Conditions for an energy difference from 2-RDM bounds: 7 electrons in 7 orbitals of the radical [CH]=C=C=C

The radical C₄H₃ (SMILES [CH]=C=C=C, with its heavy atoms numbered from the left). It lies in the yz plane. Bond lengths in Å: C1–C2 1.23; C2–C3 1.31; C3–C4 1.29. We keep 7 electrons in 7 localized ROHF/6-31G orbitals of the doublet, and freeze the other 20. Filled in the mean field: 1 = σ(C3–C4), 2 = πy(C1–C2), 3 = πx(C3–C4). Half filled: 4 = py(C1) − py(C3). Empty: 5 = πx*(C3–C4), 6 = πy*(C1–C2–C3), 7 = σ*(C3–C4).

H = Σ h_pq E_pq + ½ Σ (pq|rs)(E_pq E_rs − δ_qr E_ps), where E_pq = a_p†a_q + b_p†b_q, and a and b annihilate up and down electrons. Our bounds are for this finite model, defined by these rounded integrals, with h_pq = h_qp, (pq|rs) = (qp|rs) = (rs|pq) and all others zero. Repulsion integrals under 4 were replaced by their mean field. All energies are in millihartree.
h11 = −3550, h22 = −2137, h33 = −2629, h44 = −2354, h55 = −2394, h66 = −1805, h77 = −2146, h17 = −149, h24 = 352, h26 = 101, h35 = −206, h46 = 350
(11|11) = 758, (11|22) = 244, (11|33) = 515, (11|44) = 413, (11|55) = 523, (11|66) = 289, (11|77) = 699, (22|22) = 441, (22|33) = 236, (22|44) = 326, (22|55) = 255, (22|66) = 449, (22|77) = 242, (33|33) = 449, (33|44) = 344, (33|55) = 464, (33|66) = 264, (33|77) = 506, (44|44) = 404, (44|55) = 368, (44|66) = 354, (44|77) = 404, (55|55) = 501, (55|66) = 288, (55|77) = 536, (66|66) = 479, (66|77) = 286, (77|77) = 698
(12|12) = 4, (13|13) = 67, (14|14) = 35, (15|15) = 28, (16|16) = 12, (17|17) = 145, (24|24) = 77, (26|26) = 106, (34|34) = 11, (35|35) = 135, (37|37) = 29, (45|45) = 12, (46|46) = 87, (47|47) = 24, (56|56) = 4, (57|57) = 46, (67|67) = 10
(11|17) = 13, (11|24) = −101, (11|35) = 15, (11|46) = −128, (22|17) = 38, (22|24) = 33, (22|26) = −47, (22|35) = 56, (22|46) = 42, (33|24) = −74, (33|26) = −9, (33|46) = −85, (44|17) = 74, (44|24) = −51, (44|26) = 8, (44|35) = 78, (44|46) = −60, (55|17) = 12, (55|24) = −81, (55|26) = −13, (55|35) = 12, (55|46) = −93, (66|17) = 50, (66|24) = 20, (66|26) = −51, (66|35) = 64, (66|46) = 29, (77|24) = −99, (77|46) = −124
(12|14) = −12, (12|16) = 7, (12|47) = −9, (12|67) = 6, (13|15) = 8, (13|57) = 51, (14|16) = −20, (14|27) = −9, (14|47) = 27, (14|67) = −18, (15|37) = 28, (15|57) = 7, (16|27) = 5, (16|47) = −16, (16|67) = 11, (17|24) = −25, (17|35) = 107, (17|46) = −32, (23|34) = −4, (23|45) = −4, (24|26) = 34, (24|35) = −23, (24|46) = 75, (25|34) = −4, (25|45) = −4, (26|35) = −5, (26|46) = 20, (27|47) = −8, (27|67) = 5, (34|36) = −5, (34|45) = 10, (34|56) = −5, (35|46) = −24, (36|45) = −5, (45|56) = −6, (47|67) = −15

Let Δ be the energy of the lowest quartet with 7 electrons less that of the lowest doublet with 7, which is a spin gap within these orbitals. The difference of two lower bounds only estimates Δ. A rigorous window takes each lower bound against the other state's upper bound, so its width is the sum of the two gaps. Which conditions narrow it? The variational 2-RDM (two-electron reduced density matrix) lower bound, or bootstrap, is a semidefinite program. Its unknowns are the one- and two-body moments (expectation values), and it minimizes ⟨H⟩ under conditions that the true state meets. The moments that it finds, the minimizer, need not be those of any state. They can be taken real, and averaged over spin rotations and the changes of orbitals' signs that leave H unchanged. For an open shell, averaging over rotations makes the program smaller but the bound weaker. We start with the sum rules ⟨N⟩ = 7, ⟨E_pq N⟩ = 7⟨E_pq⟩ and ⟨S²⟩ = ¾ for the doublet, or ⟨N⟩ = 7, ⟨E_pq N⟩ = 7⟨E_pq⟩ and ⟨S²⟩ = 15/4 for the quartet, and with ⟨O†O⟩ ≥ 0 for every O that removes two electrons (the P condition), adds two (Q) or moves one (G). At each step we try further conditions, going on to larger ones, up to a limit, if none gains much. We shortlist them by their results, and from that list keep for both states the cheapest that narrows the window at least half as much as the best. Where a cost differs between the states we give the larger.

For orbital 1, say, α1 = a1†a1, β1 = b1†b1, α1′ = 1 − α1, n1 = E11, m1 = 2 − n1, S1 is its spin, and z1, s1 and d1 project on zero, single and double occupation. Numbers are computed in floating point unless they are called proved. Proved bounds are rounded outwards. Unproved energies and gains can be off by 1 in their last digit, as we round them so that they add up. Working uses the printed numbers, an expectation value given without working uses the unrounded moments, and a 0 may be a small number rounded.

The upper bounds come from trial states. Their main configurations are given as the number of electrons in each orbital, with their weights rounded down.
With 7 electrons, the lowest doublet eigenvector is at −11537.811, with 2221000 90.8%, 2121010 3.2%, 2201200 2.2%, 2021020 1.2%, 1211101 0.65%, 2122000 0.51%.
With 7 electrons, the lowest quartet eigenvector is at −11281.366, with 2211100 94.4%, 2111110 2.9%, 2011120 1.3%, 1221001 0.30%, 0211102 0.26%, 2012110 0.18%.
They put Δ at 256.445.

Step 1. P, Q and G leave gaps of 10.941 and 57.654. So the difference of the two lower bounds has an error of −46.713, and the window on Δ has width 68.595.

We look at the doublet. We show a few of the moments, rounded, in units of 10⁻⁴. We mostly pick ones that differ a lot from the trial state's, or that a test below depends on.
moment | meaning | trial state | minimizer
d6 | πy*(C1–C2–C3) doubly occupied | 134 | 282
S2·S5 | spin correlation of πy(C1–C2) and πx*(C3–C4) | 1 | 66
S3·S4 | spin correlation of πx(C3–C4) and orbital 4 | −14 | 126
S4·S5 | spin correlation of orbital 4 and πx*(C3–C4) | −10 | 113
S4·S6 | spin correlation of orbital 4 and πy*(C1–C2–C3) | −166 | −183
E62² | a pair from πy(C1–C2) to πy*(C1–C2–C3) | −2223 | −2633
E51E73 | electrons from σ(C3–C4) to πx*(C3–C4) and from πx(C3–C4) to σ*(C3–C4) | 52 | −97
Against the trial state, the minimizer changes the terms of H that move no electrons by +13.35. Among the others, it saves most on moving a pair from πy(C1–C2) to πy*(C1–C2–C3) (−4.34), then two electrons from σ(C3–C4) and πx(C3–C4) to πx*(C3–C4) and σ*(C3–C4) (−3.23), then a pair from πx(C3–C4) to πx*(C3–C4) (−3.03).

To find the numbered tests, we scan thousands of simple inequalities at the minimizer, and pick a few that it breaks, favouring short ones with a large estimated gain.

(1) W = S4·S6 − S2·S6 vanishes unless πy*(C1–C2–C3) has an unpaired electron. If only orbital 4 has one too, W ≥ −¾, and if only 2 has, W ≥ −¼. If both have, W is 0 in the quartet and ±½√3 in the doublets. So, rounding down, W ≥ −⅞ s6.
⟨⅞ s6 + S4·S6 − S2·S6⟩ = ⅞(82) + (−183) − 23 ≈ −134, which is impossible. The trial state gives 76. Mixing in 134/210 ≈ 64% of the trial state would repair it, so alone it can close at most that much of the gap.

We look at the quartet. The unit is now 10⁻³.
moment | meaning | trial state | minimizer
d7 | σ*(C3–C4) doubly occupied | 3 | 10
s3 | πx(C3–C4) singly occupied | 996 | 347
s5 | πx*(C3–C4) singly occupied | 996 | 351
z1 | σ(C3–C4) empty | 3 | 10
E53² | a pair from πx(C3–C4) to πx*(C3–C4) | −3 | −264
Against the trial state, the minimizer changes the terms of H that move no electrons by +10.56. Among the others, it saves most on moving a pair from πx(C3–C4) to πx*(C3–C4) (−35.20), then two electrons from σ(C3–C4) and πx(C3–C4) to πx*(C3–C4) and σ*(C3–C4) (−29.94).

(2) An odd number of electrons in πy(C1–C2) leaves a net spin. With Y = m2 − 1 and T = 2 S1 − S2 + 2 S7, Y + 2Tz is odd, so its square is at least 1, and averaging over rotations gives 3Y² + 4T² ≥ 3.
⟨Y²⟩ = ⟨1 − m2 + 2 z2⟩ = 1000 − 413 + 2(26) = 639
⟨T²⟩ = ⟨3 s1 + ¾ s2 + 3 s7 − 4 S1·S2 + 8 S1·S7 − 4 S2·S7⟩ = 3(5) + ¾(362) + 3(4) − 4(6) + 8(−3) − 4(6) = 226.5
⟨3Y² + 4T² − 3⟩ = 3(639) + 4(226.5) − 3000 = −177, which is impossible. The trial state gives 162.

(3) The spin of orbital 4 can couple to πx*(C3–C4) only while that holds one electron, and S4·S5 is −¾ in a singlet and ¼ in a triplet. So S4·S5 ≤ ¼ s5.
⟨¼ s5 − S4·S5⟩ = ¼(351) − 101 = −13.25, which is impossible. The trial state gives 10.2. So alone it can close at most 13.25/23.45 ≈ 57% of the gap.

Erdahl's T1 condition is ⟨O†O + OO†⟩ ≥ 0 for any sum O of products of three annihilators. The three-body terms cancel. T2 is like T1, but for products of a creator followed by two annihilators. Braces limit O to some orbitals. Three sets in braces give the orbitals for each of O's three factors. Doublet or quartet limits O to that spin. We can ask that a few orbitals have a positive reduced density matrix, with only the electron numbers and spins that the other orbitals can complete. Its higher moments are new unknowns, shared with any other condition on those orbitals.
A condition's cost is its number of Lagrange multipliers: one for an equation or inequality, and r(r + 1)/2 for each spin block with r rows, which makes 3724 for P, Q and G. Its gain is the rise in the bound when we add it and solve again.
To search for good orbitals for a type of condition, we estimate the gains of many choices for one state, solve with up to three of the most promising, and list the best for that state. Other candidates may just take the orbitals of a numbered test. In all we solve with 15 conditions, and list 9.
condition | cost | doublet's gain | quartet's gain | error | width
(1) alone | 1 | 0.349 | 0.000 | −47.062 | 68.246
(3) alone | 1 | 0.159 | 1.484 | −45.388 | 66.952
quartet T2 on {1,3,5,7}†{1,7}{5,7} | 78 | 0.890 | 0.779 | −46.824 | 66.926
density matrix of {2,4,6} | 105 | 2.493 | 1.427 | −47.779 | 64.675
(2) for every choice of orbitals | 105 | 0.077 | 1.549 | −45.241 | 66.969
T1 on {1,3,5,7} | 220 | 1.542 | 5.608 | −42.647 | 61.445
quartet T2 on {1,2,4,6} | 300 | 1.767 | 0.000 | −48.480 | 66.828
T2 on {3,4,5} | 423 | 0.747 | 3.407 | −44.053 | 64.441
doublet T1 on {5,7}{1,2,4}{1,3,6} | 595 | 1.450 | 9.724 | −38.439 | 57.421
We keep T1 on {1,3,5,7}, and the gaps become 9.399 and 52.046.

Step 2. The quartet has the larger gap.
moment | meaning | trial state | minimizer
s3 | πx(C3–C4) singly occupied | 996 | 353
s5 | πx*(C3–C4) singly occupied | 996 | 353
m2n7 | holes in πy(C1–C2) times electrons in σ*(C3–C4) | 1 | 19
S2·S3 | spin correlation of πy(C1–C2) and πx(C3–C4) | 4 | 102
E53² | a pair from πx(C3–C4) to πx*(C3–C4) | −3 | −269

The negative eigenvalues of the whole T1 matrix, over spin orbitals, add up to −391 in those units, with most weight on products of the orbitals 235 (11%), 356 (11%), 345 (11%) and 236 (9%). Those of T2 add up to −1514, led by 5†36 (3%), 6†25 (3%), 3†25 (3%) and 6†35 (3%).

(4) The spin of πy(C1–C2) can couple to πx(C3–C4) only while that holds one electron. So S2·S3 ≤ ¼ s3.
⟨¼ s3 − S2·S3⟩ = ¼(353) − 102 = −13.75, which is impossible. The trial state gives 245.

(5) An odd number of electrons in σ(C3–C4), πy(C1–C2) and σ*(C3–C4) leaves a net spin. With Y = m1 + m2 − n7 − 1 and T = S1 − S2 + S7, Y + 2Tz is odd, so 3Y² + 4T² ≥ 3.
⟨Y²⟩ = ⟨1 − m1 − m2 + 3 n7 + 2 z1 + 2 z2 + 2 d7 + 2 m1m2 − 2 m1n7 − 2 m2n7⟩ = 1000 − 21 − 418 + 3(18) + 2(8) + 2(25) + 2(6) + 2(22) − 2(33) − 2(19) = 633
⟨T²⟩ = ⟨¾ s1 + ¾ s2 + ¾ s7 − 2 S1·S2 + 2 S1·S7 − 2 S2·S7⟩ = ¾(6) + ¾(368) + ¾(5) − 2(5) + 2(−2) − 2(4) ≈ 262
⟨3Y² + 4T² − 3⟩ = 3(633) + 4(262) − 3000 = −53, which is impossible. The trial state gives 41.

We solve with 29 conditions, and list 10. From a long list like this one we also drop some at random, but never the best of all for that state.
condition | cost | doublet's gain | quartet's gain | error | width
density matrix of {2,3} | 15 | 0.000 | 1.717 | −40.930 | 59.728
(4) for every choice of orbitals | 42 | 0.464 | 6.447 | −36.664 | 54.534
density matrix of {1,2,7} | 105 | 0.008 | 1.114 | −41.541 | 60.323
T2 on {2,5,6} | 423 | 0.039 | 2.952 | −39.734 | 58.454
T1 on {2,3,4,5,6} | 875 | 3.685 | 8.845 | −37.487 | 48.915
T1 on {1,5}{1,2,6,7}{3,4,6,7} | 1631 | 1.177 | 7.447 | −36.377 | 52.821
doublet T1 on {1,2,4}{1,2,5,7}{3,4,6,7} | 2415 | 2.734 | 11.000 | −34.381 | 47.711
T1 on {1,2,3,4,5,6} | 2695 | 3.952 | 9.118 | −37.481 | 48.375
T1 on {2,4,7}{1,2,3,6}{2,3,5,6,7} | 3391 | 4.014 | 11.337 | −35.324 | 46.094
quartet T2 on {1,3,4,5,6,7} | 4095 | 2.330 | 0.906 | −44.071 | 58.209
We keep T1 on {2,3,4,5,6}, and the gaps become 5.714 and 43.201.

Step 3. The quartet has the larger gap. The unit is now 10⁻⁴.
moment | meaning | trial state | minimizer
s3 | πx(C3–C4) singly occupied | 9957 | 3889
s5 | πx*(C3–C4) singly occupied | 9957 | 3890
m2n7 | holes in πy(C1–C2) times electrons in σ*(C3–C4) | 10 | 187
S1·S2 | spin correlation of σ(C3–C4) and πy(C1–C2) | −2 | 45
E71E53 | electrons from σ(C3–C4) to σ*(C3–C4) and from πx(C3–C4) to πx*(C3–C4) | −1 | −1183

(6) W = S1·S3 − 3 S1·S2 vanishes unless σ(C3–C4) has an unpaired electron. If only orbital 3 has one too, W ≥ −¾, and if only 2 has, W ≥ −¾. If both have, W is −½ in the quartet and ½ ± ½√13 in the doublets. So, rounding down, W ≥ −(11/8) s1.
⟨(11/8) s1 + S1·S3 − 3 S1·S2⟩ = (11/8)(44) + (−35) − 3(45) = −109.5, which is impossible. The trial state gives 82.

(7) This tests the spins and occupations of σ(C3–C4), πy(C1–C2) and σ*(C3–C4) with the T1 operators u = a1b2a7, v = a1a2b7 and w = b1a2a7, writing (u,v) for ⟨u†v + vu†⟩.
(u,u) = ⟨α1β2α7 + α1′β2′α7′⟩ = ⟨½ n7 + ¼ m1m2 − ¼ m1n7 − ¼ m2n7 − ⅓ S1·S2 + ⅓ S1·S7 − ⅓ S2·S7⟩ = ½(177) + ¼(209) − ¼(324) − ¼(187) − ⅓(45) + ⅓(−21) − ⅓(39) = −22, which is already impossible
(v,v) = ⟨α1α2β7 + α1′α2′β7′⟩ = ⟨½ n7 + ¼ m1m2 − ¼ m1n7 − ¼ m2n7 + ⅓ S1·S2 − ⅓ S1·S7 − ⅓ S2·S7⟩ = ½(177) + ¼(209) − ¼(324) − ¼(187) + ⅓(45) − ⅓(−21) − ⅓(39) = 22
(w,w) = ⟨β1α2α7 + β1′α2′α7′⟩ = ⟨½ n7 + ¼ m1m2 − ¼ m1n7 − ¼ m2n7 − ⅓ S1·S2 − ⅓ S1·S7 + ⅓ S2·S7⟩ = ½(177) + ¼(209) − ¼(324) − ¼(187) − ⅓(45) − ⅓(−21) + ⅓(39) = 18
(u,v) = ⟨−a2†b7†b2a7⟩ = ⟨⅔ S2·S7⟩ = ⅔(39) = 26
(u,w) = ⟨−a1†b2†b1a2⟩ = ⟨⅔ S1·S2⟩ = ⅔(45) = 30
(v,w) = ⟨−a1†b7†b1a7⟩ = ⟨⅔ S1·S7⟩ = ⅔(−21) = −14
For O = 2u − v − w, (O,O) = 4(−22) + 22 + 18 − 4(26) − 4(30) + 2(−14) = −300, which is impossible. The trial state gives 105.

We solve with 8 conditions, and list 6.
condition | cost | doublet's gain | quartet's gain | error | width
(7) with any coefficients | 6 | 0.000 | 0.894 | −36.593 | 48.021
density matrix of {1,2,3} | 105 | 0.000 | 33.430 | −4.057 | 15.485
doublet T1 on {1,7}{1,2,7}{1,4,6,7} | 253 | 0.911 | 3.705 | −34.693 | 44.299
T2 on {1,2,4,6,7}†{1,7}{1,4,7} | 940 | 0.550 | 3.212 | −34.825 | 45.153
quartet T2 on {1,3,4,5,6,7} | 4095 | 1.776 | 1.012 | −38.251 | 46.127
T1 on {1,2,3,7}{1,2,4,6}{4,5,6,7} | 4098 | 2.500 | 4.712 | −35.275 | 41.703
We keep the density matrix of {1,2,3}, and the gaps become 5.714 and 9.771.

Step 4. The quartet has the larger gap.
moment | meaning | trial state | minimizer
s3 | πx(C3–C4) singly occupied | 9957 | 9489
s5 | πx*(C3–C4) singly occupied | 9957 | 9484
m2n7 | holes in πy(C1–C2) times electrons in σ*(C3–C4) | 10 | 132
S2·S7 | spin correlation of πy(C1–C2) and σ*(C3–C4) | 0 | 31
E71E53 | electrons from σ(C3–C4) to σ*(C3–C4) and from πx(C3–C4) to πx*(C3–C4) | −1 | −184

(8) This tests the spins and occupations of σ(C3–C4), πy(C1–C2) and σ*(C3–C4) with the T1 operators u = a1a2b7, v = a1b2a7 and w = a1b1a6.
(u,u) = ⟨α1α2β7 + α1′α2′β7′⟩ = ⟨½ n7 + ¼ m1m2 − ¼ m1n7 − ¼ m2n7 + ⅓ S1·S2 − ⅓ S1·S7 − ⅓ S2·S7⟩ = −4, which is already impossible
(v,v) = ⟨α1β2α7 + α1′β2′α7′⟩ = ⟨½ n7 + ¼ m1m2 − ¼ m1n7 − ¼ m2n7 − ⅓ S1·S2 + ⅓ S1·S7 − ⅓ S2·S7⟩ = −3, which is already impossible
(w,w) = ⟨α1β1α6 + α1′β1′α6′⟩ = ⟨½ n6 + z1 − ½ m1n6⟩ = 467
(u,v) = ⟨−a2†b7†b2a7⟩ = ⟨⅔ S2·S7⟩ = 20
(u,w) = ⟨−a2†b7†b1a6⟩ = ⟨−⅙ E21E76 − ⅓ E71E26⟩ = 23
(v,w) = ⟨a7†b2†b1a6⟩ = ⟨⅓ E21E76 + ⅙ E71E26⟩ = −38
For O = 6u − 6v − w, (O,O) = 36(−4) + 36(−3) + 467 − 72(20) − 12(23) + 12(−38) = −1957, which is impossible. The trial state gives 741. So alone it can close at most 1957/2698 ≈ 73% of the gap.

(9) The spin of πy(C1–C2) can couple to σ*(C3–C4) only while that holds one electron. So S2·S7 ≤ ¼ s7.
⟨¼ s7 − S2·S7⟩ = ¼(11) − 31 = −28.25, which is impossible. The trial state gives 13.2.

T2′ extends T2 by letting each of its two squares add its own single annihilators, on any of the same orbitals, to O.
We solve with 18 conditions, and list 11.
condition | cost | doublet's gain | quartet's gain | error | width
(8) alone | 1 | 0.000 | 0.294 | −3.763 | 15.191
(8) with any coefficients | 6 | 0.006 | 0.299 | −3.764 | 15.180
(9) for every choice of orbitals | 42 | 0.179 | 0.609 | −3.627 | 14.697
quartet T2 on {1,3,4,5,6}†{1}{2,3,4,5,7} | 325 | 1.040 | 0.298 | −4.799 | 14.147
T2 on {1,2,4,6}†{1,7}{1,4,6,7} | 1386 | 0.677 | 1.812 | −2.922 | 12.996
T1 on {1,2,4,5,6,7} | 2695 | 1.941 | 2.939 | −3.059 | 10.605
doublet T1 on {1,5,6,7}{1,2,3,4,7}{1,4,5,6,7} | 3741 | 2.090 | 2.924 | −3.223 | 10.471
T1 on {1,2,4,6}{1,5,6,7}{3,4,6,7} | 3931 | 2.515 | 2.763 | −3.809 | 10.207
doublet T1 | 6328 | 2.730 | 3.180 | −3.607 | 9.575
all of T1 | 6958 | 3.130 | 3.180 | −4.007 | 9.175
T2′ on {1,2,4,6,7} | 10455 | 2.444 | 2.960 | −3.541 | 10.081
We keep T1 on {1,2,4,5,6,7}, and the gaps become 3.773 and 6.832.

In one more step we find no promising test that differs much from the earlier ones. We solve with 4 conditions, but the one that we would keep narrows the window by only 13%. We stop without it.

For comparison, P, Q and G would leave 2.584 and 38.015 with all of T1 at a cost of 6958, or 0.274 and 35.811 with all of T2′ at a cost of 74781.

For the member of the multiplet with Sz = S, which S₊ annihilates, instead of the average over rotations, P, Q and G alone would cost 10675 and leave an energy gap of 4.978 for the doublet and 1.490 for the quartet.

For the conditions that we kept, the Lagrange multipliers write H as a constant plus terms with nonnegative expectation values (a sum-of-squares certificate, too long to print). Rounding them and the trial states, checking in exact arithmetic and rounding the result outwards proves −11541.585 ≤ E(doublet) ≤ −11537.810 and −11288.199 ≤ E(quartet) ≤ −11281.366.
So 249.611 ≤ Δ ≤ 260.219.